Ground-state energy of soft matter in 5 dimensions with the contact repulsion max(0, 1 − r/2.1)^(3/2)

Identical classical particles lie in 5 dimensions at mean density 1, with the pair energy v(r) = max(0, 1 − r/2.1)^(3/2). They may coincide. Bound e₀, the infimum of the energy per particle e over all periodic configurations, with any cell and any number of particles in it.

Bounds are rounded outwards (lower ones down, upper ones up) after allowing for numerical error, which can move even a round value. Unless stated otherwise, gaps come from the printed bounds, and shares of the gap are rounded so that they add up.

Poisson summation gives, for any smooth and rapidly falling radial h,
e = [ĥ(0) − h(0)]/2 + ½ Σ n (v − h)(r) + ½ Σ m ĥ(k),
where n is the mean number of partners at distance r, m ≥ 0 is the Bragg intensity at |k| > 0 (1 for each reciprocal vector of a lattice), and transforms use exp(−2πik·x). The first term is Cohn and Kumar's bound if h ≤ v and ĥ ≥ 0. Numerically v̂(0) = 18.327, and v̂ dips to −0.14 at k = 0.70, so h = v isn't allowed. The D₅* crystal has its first Bragg shell at 1.231, and putting that at the dip would take (1.231/0.70)⁵ = 17 particles per site.

The best trial crystal from a wider scan, and four of its rivals, with each pair on a site costing v(0) = 1. Both v and e use the unrounded r, and e covers all shells, with the tail bounded.
crystal | per site | first three r (n) on other sites | v(r) | e, at most
D₅ | 14 | 2.087 (560), 2.952 (1260), 3.615 (3360) | 0.000484, 0, 0 | 6.64
D₅ | 13 | 2.056 (520), 2.908 (1170), 3.562 (3120) | 0.00300, 0, 0 | 6.78
D₅ | 15 | 2.116 (600), 2.993 (1350), 3.665 (3600) | 0, 0, 0 | 7.01
D₅ | 12 | 2.024 (480), 2.862 (1080), 3.505 (2880) | 0.00693, 0, 0 | 7.17
D₅* | 11 | 1.856 (110), 2.075 (352), 2.624 (440) | 0.0397, 0.00133, 0 | 7.42

A certificate of degree 3. With x = 0.4πr² and y = πk²/0.4, the transform takes x, x², x³ times e⁻ˣ to 2.5 − y, 8.75 − 7y + y², 39.375 − 47.25y + 13.5y² − y³ times 0.4^(−5/2) e⁻ʸ. So
h = (0.882 − 0.0404x + 0.215x² − 0.0431x³) e⁻ˣ has
ĥ = 0.4^(−5/2) (0.9651875 + 0.571875y − 0.36685y² + 0.0431y³) e⁻ʸ.
Interval arithmetic proves h ≤ v and ĥ ≥ 0. It's nearly tight at r = 0.36 (v = 0.7542, h = 0.7485), r = 2.1 (v = 0, h = −0.0002915) and k = 0.78 (ĥ = 0.0020). With ĥ(0) = 9.5381 it gives e₀ ≥ 4.3.

Higher degrees, verified in the same way, with the best of five widths. Gaps are relative to the correlation energy, 2.52, by which the upper bound undercuts the 9.16 of uncorrelated particles. The shells (uncertified) are the first with a weight over 0.001 in the relaxed optimum, the cheapest n, m ≥ 0 that obey Poisson's formula to that degree. No configuration need have them.
degree | x/πr² | r (n) | k (m) | lower bound | gap | seconds (for that width)
3 | 0.4 | 0.364 (11.8), 2.095 (649) | 0.782 (46.3) | 4.48 | 86% | 0.04
7 | 0.4 | 0.391 (13.4), 2.093 (596), 3.166 (2632) | 0.751 (39.4), 1.197 (145) | 4.98 | 66% | 0.06
15 | 0.8 | 0.242 (1.29), 0.401 (12.3), 2.093 (589) | 0.748 (39.1), 1.18 (132) | 5.06 | 63% | 0.09
27 | 0.8 | 0.279 (6.88), 0.388 (6.13), 2.093 (596) | 0.752 (41.6), 1.172 (150) | 5.09 | 62% | 0.1
41 | 0.8 | 0.256 (4.45), 0.384 (8.67), 2.093 (594) | 0.751 (41.1), 1.172 (146) | 5.09 | 62% | 0.2
So 5.09 ≤ e₀ ≤ 6.64.

The gap, from unrounded values, shell by shell in the best trial state:
shell | n or m | share of gap
r = 0 | 13 | 25.7%
r = 2.087 | 560 | 0.6%
r = 2.952 | 1260 | 0.7%
k = 0.678 | 10 | 17.1%
k = 0.758 | 32 | 0.3%
k = 0.958 | 40 | 25.5%
Farther shells supply 30.1%.

The last h also proves e₀ ≥ 5.56ρ − 0.47 at every density ρ. If no two particles are closer than r₀, h ≤ v is only needed beyond it, and degree 41 gives e ≥ 5.10 for r₀ = 0.3, e ≥ 6.22 for r₀ = 0.5 and e ≥ 7.12 for r₀ = 0.7. So no configuration that keeps all particles 0.7 apart can reach e₀.